A one-dimensional cluster A₂B with contact forces

The real line holds two bosons A of mass 3 and one particle B of mass 2. H = Σpᵢ²/2mᵢ + Σgᵢⱼδ(xᵢ − xⱼ) over three pairs (ħ = 1), where g(AA) = −3 and g(AB) = −2. Is A₂B stable, and where is the bottom E of its spectrum?

Decimal bounds, including those on the margin of stability, are rounded outwards (lower ones down, upper ones up). Percentages come from the printed bounds.

A pair of reduced mass μ has the cusp exp(−κ|x|), with κ = −μg: κ(AA) = 3 × 3/2 = 9/2 and κ(AB) = 2 × 6/5 = 12/5. So A₂ is bound at −½ × 9/2 × 3 = −27/4 and AB is bound at −½ × 12/5 × 2 = −12/5.

Hall–Post: the internal kinetic energy is the sum of the pairs' relative ones with weights (mᵢ + mⱼ)/8, and each weight divides that pair's energy. That gives E ≥ −(27/4)/(3/4) − 2 × (12/5)/(5/8) = −417/25 = −16.6800.

Barta: E is at least the least Hψ/ψ of any positive ψ. The product ψ of the three cusps cancels every δ, and decays in each gap at the rate a = Σκ of the pairs spanning it. With vᵢ = −∂ᵢ ln ψ/mᵢ, the two orderings up to reflection have
ordering | a | v | Hψ/ψ = −Σ½mv² | probability
AAB | 69/10, 24/5 | −23/10, 7/10, 12/5 | −1587/200 − 147/200 − 144/25 = −1443/100 | 23/31
ABA | 69/10, 69/10 | −23/10, 0, 23/10 | −1587/200 − 1587/200 = −1587/100 | 8/31
The least value, in ABA, proves E ≥ −1587/100 = −15.8700. The probabilities go as 1/Πa, halved for ABA with no separate mirror image, and averaging gives E ≤ −9177/620 ≤ −14.8016.

The v need not be a gradient. Squaring ∂ᵢ + mᵢvᵢ proves E ≥ −max Σ½mv² whenever the separation speeds of two neighbours, before and after their exchange, add up to at least −2g: 6 for AA and 4 for AB. The optimum rounds to this, with v reversed and negated in mirror images.
ordering | v | Σ½mv²
AAB | −2.32, 0.68, 2.46 | 14.8188
ABA | −2.22, 0, 2.22 | 14.7852
In AAB, for instance, AA has 2 × 3 = 6 and AB has 1.78 + 2.22 = 4 with ABA. Hence E ≥ −14.8188.

For an upper bound, let the rate in a gap depend freely on the two groups that it separates: a = 6.9 for A–AB and 4.9 for B–A₂.
ordering | probability | v | Σ½mv² | contacts Σga
AAB | 0.7380 | −2.3, 2/3, 2.45 | 14.60 | −20.7 − 9.8 = −30.5
ABA | 0.2620 | −2.3, 0, 2.3 | 15.87 | −13.8 − 13.8 = −27.6
The unrounded entries give E ≤ −14.8042, and sums of 3, 8 and 24 such functions, with identical particles told apart and then symmetrized, give −14.8054, −14.8063 and −14.8064 (0.53 s).

Against E ≤ −14.8064, relative gaps are 13% for Hall–Post, 7.2% for Barta and 0.023% for the unrounded v, whose bound is −14.8098 (6 ms). Uncertified, the optimum's multipliers (and the trial state) give probability 0.731 (0.735) to AAB and 0.269 (0.265) to ABA, while ⟨δ⟩ is 5.08 (5.07) for AA and 3.59 (3.60) for AB.

Thresholds are −27/4 for B + A₂ and −12/5 for A + AB. So A₂B is stable, by at least 8.0564 and at most 8.0598, against B + A₂.